Effective mass along ∇x from the ground state's density, in a square lattice with plane group p4mm

In the infinite continuum, H = −∇² + (∇²√ρ)/√ρ has ground state √ρ, where

ρ = 1 + 0.1 C₁ − 0.6 C₂ + 0.3 C₃
C₁ = cos x + cos y
C₂ = cos x cos y
C₃ = cos 2x cos 2y

For small k along ∇x the lowest band is φ|k|². Bound φ = m/m*, which is also a mean-field condensate's superfluid fraction at this density.

Bounds are rounded outwards (lower ones down, upper ones up). Percentages come from the printed numbers.

For periodic u, the state √ρ exp(iκ(x + u)) has energy κ²J, where J = ⟨ρ|∇(x + u)|²⟩ is a mean over the cell. The best u is exact to order κ², so φ = min J. Subdividing the cell proves 0.39 ≤ ρ ≤ 1.91, so φ ≥ 0.39. By Cauchy–Schwarz, any conserved current also gives a lower bound. A uniform one gives φ ≥ 1/⟨1/ρ⟩ ≥ 0.86, and straight streamlines (Leggett) the mean of each line's harmonic mean, φ ≥ 0.88. At fixed x, ρ averages to 1 + 0.1 cos x, so the best u(x) gives the harmonic mean of that, φ ≤ 0.995.

Any u has a residual r = ∇·ρ∇(x + u), and correcting it would lower J by exactly ⟨r (−∇·ρ∇)⁻¹ r⟩. Replacing ρ there by its extremes puts the minimum between J − R/0.39 and J − R/1.91, where R = ⟨r (−∇²)⁻¹ r⟩. These 13 waves are needed, with −∇²f = tf:

wave | t | mean square
f₁ = sin x | 1 | 1/2
f₂ = sin x cos y | 2 | 1/4
f₃ = sin 2x cos 2y | 8 | 1/4
f₄ = sin 2x | 4 | 1/2
f₅ = sin 2x cos y | 5 | 1/4
f₆ = sin x cos 2y | 5 | 1/4
f₇ = sin 3x cos y | 10 | 1/4
f₈ = sin x cos 3y | 10 | 1/4
f₉ = sin 3x cos 2y | 13 | 1/4
f₁₀ = sin 2x cos 3y | 13 | 1/4
f₁₁ = sin 4x | 16 | 1/2
f₁₂ = sin 3x cos 3y | 18 | 1/4
f₁₃ = sin 4x cos 4y | 32 | 1/4

∇x·∇C₁ = −f₁, ∇x·∇C₂ = −f₂ and ∇x·∇C₃ = −2 f₃. So u = 0 has r = −0.1 f₁ + 0.6 f₂ − 0.6 f₃ and R = 0.1²×(1/2)/1 + 0.6²×(1/4)/2 + 0.6²×(1/4)/8 ≈ 0.06125, giving 0.842 ≤ φ ≤ 0.968, which gains nothing from below. Next vary u in f₁, f₂ and f₃.

−∇·(C₁∇f₁) = f₂ + f₄
−∇·(C₂∇f₁) = f₅
−∇·(C₃∇f₁) = (1/2) f₆ + (3/2) f₉
−∇·(C₁∇f₂) = (1/2) f₁ + (3/2) f₅ + (3/2) f₆
−∇·(C₂∇f₂) = f₃ + (1/2) f₄
−∇·(C₃∇f₂) = (1/2) f₂ + (1/2) f₇ − (1/2) f₈ + (3/2) f₁₂
−∇·(C₁∇f₃) = 3 f₅ + 3 f₆ + 5 f₉ + 5 f₁₀
−∇·(C₂∇f₃) = f₂ + 2 f₇ + 2 f₈ + 3 f₁₂
−∇·(C₃∇f₃) = 2 f₁₁ + 4 f₁₃

With coefficients c₁, c₂ and c₃, J = 1 + 0.1 c₁ − 0.3 c₂ + 0.3 c₃ + 0.5 c₁² + 0.05 c₁c₂ + 0.5375 c₂² − 0.3 c₂c₃ + 2 c₃². Near its minimum, u = −0.11 f₁ + 0.27 f₂ − 0.05 f₃ has J ≈ 0.94580 and
r = −0.0035 f₁ + 0.0005 f₂ − 0.038 f₃ + 0.092 f₄ − 0.0915 f₅ − 0.009 f₆ − 0.1005 f₇ − 0.0195 f₈ + 0.0745 f₉ + 0.025 f₁₀ + 0.03 f₁₁ − 0.2115 f₁₂ + 0.06 f₁₃.
Then R ≈ 0.00259 (its largest parts being 41% from f₄, 24% from f₁₂ and 16% from f₅), so 0.9391 ≤ φ ≤ 0.9445. The best u has the symmetry of ∇x·∇ρ, and all such waves up to a cutoff give:

symmetrized waves in u | J ≤ | φ ≥ | φ ≤ | width/(1 − φ) | time
6 with t ≤ 8 | 0.9441 | 0.9416 | 0.9436 | 3.5% | 0.7 ms
14 with t ≤ 17 | 0.9439 | 0.9417 | 0.9435 | 3.2% | 0.7 ms
32 with t ≤ 40 | 0.942909 | 0.942890 | 0.942906 | 0.028% | 0.8 ms
71 with t ≤ 89 | 0.94289905 | 0.94289894 | 0.94289903 | 0.00016% | 1 ms

So 1.06055894 ≤ m*/m ≤ 1.06055905. Second order in ρ − 1 gives 1 − 0.06125, which is provably too low, by about 7.3% of 1 − φ.

Changing the modulation gives:

ρ | second order | certified φ
1 + 0.05 C₁ − 0.3 C₂ + 0.15 C₃ | 0.9847 | [0.9854, 0.9855]
1 − 0.05 C₁ + 0.3 C₂ − 0.15 C₃ | 0.9847 | [0.9831, 0.9832]
1 − 0.6 C₂ + 0.3 C₃ | 0.9438 | [0.9503, 0.9504]
1 + 0.1 C₁ + 0.3 C₃ | 0.9838 | [0.9833, 0.9834]
1 + 0.1 C₁ − 0.6 C₂ | 0.9500 | [0.9439, 0.9440]